A parabolic quantum dot with Dresselhaus coupling in a magnetic field

An electron in the continuum plane has H = ½π² + 4.5r² + 0.75(σ_xπ_x − σ_yπ_y) − 0.25σ_z, with π = p + 1.25(−y, x) for a field B = 2.5, Pauli matrices σ and ħ = m = e = 1. Enclose E, the lowest level with J = L_z − σ_z/2 = −5/2.

Bounds, including intermediate ones, are rounded outwards (lower ones down, upper ones up). Relative gaps and percentages come from the printed numbers.

The Fock–Darwin frequencies are Ω = √(9 + 1.5625) = 3.25 and Ω ± B/2 = 4.5 and 2. With n₊ and n₋ circular quanta, L_z = n₊ − n₋ and the energy is 3.25 + 4.5n₊ + 2n₋ − 0.25σ_z. The coupling raises n₊ while turning ↓ to ↑, with the squared element (0.75·4.5)²(n₊ + 1)/3.25 = (729/208)(n₊ + 1), and raises n₋ while turning ↑ to ↓, with (9/13)(n₋ + 1). The sector is a chain with energies aᵢ and bonds bᵢ from i to i + 1:
i | n₊, n₋, spin | aᵢ | bᵢ²
0 | 0, 2, ↑ | 7 | 27/13
1 | 0, 3, ↓ | 9.5 | 729/208
2 | 1, 3, ↑ | 13.5 | 36/13
3 | 1, 4, ↓ | 16 | 729/104
4 | 2, 4, ↑ | 20 | 45/13
5 | 2, 5, ↓ | 22.5 | 2187/208
6 | 3, 5, ↑ | 26.5 | 54/13
7 | 3, 6, ↓ | 29 | 729/52

Read as a gauge field, the coupling costs 0.5625, and the diamagnetic inequality gives H ≥ 3 − 0.5625 − 0.25 = 2.1875. Completing a square on each mode instead leaves 3.25 + 0.25 − 81/104 for ↓ and 3.25 − 0.25 − 9/26 for ↑, so H ≥ 69/26.

Cutting the chain gives upper bounds. For lower bounds, Cauchy–Schwarz trades each bond b of the tail for shifts −w and −b²/w of its two sites. If the tail then stays above ε, there are at most as many levels below ε as negative pivots dᵢ = aᵢ − ε − bᵢ²/dᵢ₊₁.

Keep 3 sites, with w alternating between 0.31 and 0.54 from b₂ on. Site 3 becomes 16 − 0.54 − (36/13)/0.31 ≥ 6.5269, and site 4 becomes 20 − 0.31 − (729/104)/0.54 ≥ 6.7092. Every two sites these rise by 4.3 and 0.0096. At ε = 6.2448:
  d₂ = 7.2552 − 0.31 ≈ 6.9452
  d₁ = 3.2552 − (729/208)/6.9452 ≈ 2.75056
  d₀ = 0.7552 − (27/13)/2.75056 ≈ 0.00011
With no negative pivots, E ≥ 6.2448. The plain cut at ε = 6.2495 has
  d₂ = 7.2505
  d₁ = 3.2505 − (729/208)/7.2505 ≈ 2.767112
  d₀ = 0.7505 − (27/13)/2.767112 ≈ −0.000074
With one negative pivot, E ≤ 6.2495.

Keep 6 sites, with w alternating between 0.54 and 0.19 from b₅ on. Site 6 becomes 26.5 − 0.19 − (2187/208)/0.54 ≥ 6.83884615, and site 7 becomes 29 − 0.54 − (54/13)/0.19 ≥ 6.59765182. Every two sites these rise by 0.0096 and 2.9. At ε = 6.24504176:
  d₅ = 16.25495824 − 0.54 ≈ 15.71496
  d₄ = 13.75495824 − (45/13)/15.71496 ≈ 13.534688
  d₃ = 9.75495824 − (729/104)/13.534688 ≈ 9.2370582
  d₂ = 7.25495824 − (36/13)/9.2370582 ≈ 6.955162492
  d₁ = 3.25495824 − (729/208)/6.955162492 ≈ 2.7510436735
  d₀ = 0.75495824 − (27/13)/2.7510436735 ≈ 0.0000000047
With no negative pivots, E ≥ 6.24504176. The plain cut at ε = 6.24504191 has
  d₅ = 16.25495809
  d₄ = 13.75495809 − (45/13)/16.25 ≈ 13.542
  d₃ = 9.75495809 − (729/104)/13.542 ≈ 9.237338
  d₂ = 7.25495809 − (36/13)/9.237338 ≈ 6.95517142
  d₁ = 3.25495809 − (729/208)/6.95517142 ≈ 2.7510441703
  d₀ = 0.75495809 − (27/13)/2.7510441703 ≈ −0.0000000089
With one negative pivot, E ≤ 6.24504191.

In exact arithmetic, with gaps relative to the oscillator energy 3.25:
sites | first w | lower | upper | relative gap | seconds
1 | 0.77 | 6.22 | 7.01 | 0.24 | 0.03
2 | 0.54 | 6.23 | 6.35 | 0.037 | 0.04
3 | 0.31 | 6.2448 | 6.2495 | 0.0014 | 0.04
4 | 0.54 | 6.24503 | 6.24529 | 8.0e-5 | 0.04
5 | 0.23 | 6.2450415 | 6.2450459 | 1.4e-6 | 0.04
6 | 0.54 | 6.24504176 | 6.24504191 | 4.6e-8 | 0.04

The eigenstate's weights on sites 0 to 5 are about 0.77221, 0.21192, 0.01535, 5.0e-4, 1.9e-5 and 2.7e-7 (uncertified). They give ⟨σ_z⟩ ≈ 0.575. Second-order perturbation theory from site 0 gives 7 − (27/13)/2.5 ≈ 6.1692, which is below the best lower bound by 2.3% of 3.25.

The lowest level at six values of J:
J | without the coupling | lower | upper
3/2 | 8 | 6.66187 | 6.66188
1/2 | 3.5 | 2.74616 | 2.74617
−1/2 | 3 | 2.69592 | 2.69593
−3/2 | 5 | 4.45327 | 4.45328
−5/2 | 7 | 6.24504 | 6.24505
−7/2 | 9 | 8.05963 | 8.05964
Of these, J = −1/2 is the lowest. Any other J has n₊ ≥ 2 or n₋ ≥ 4, so its quanta carry at least 8. Completing squares with a share 0.3 of that energy absorbs the coupling, and leaves at least 3.25 + 0.7·8 + min(0.25 − (81/104)/0.3, −0.25 − (9/26)/0.3) ≥ 6.503, so J = −1/2 is the ground state.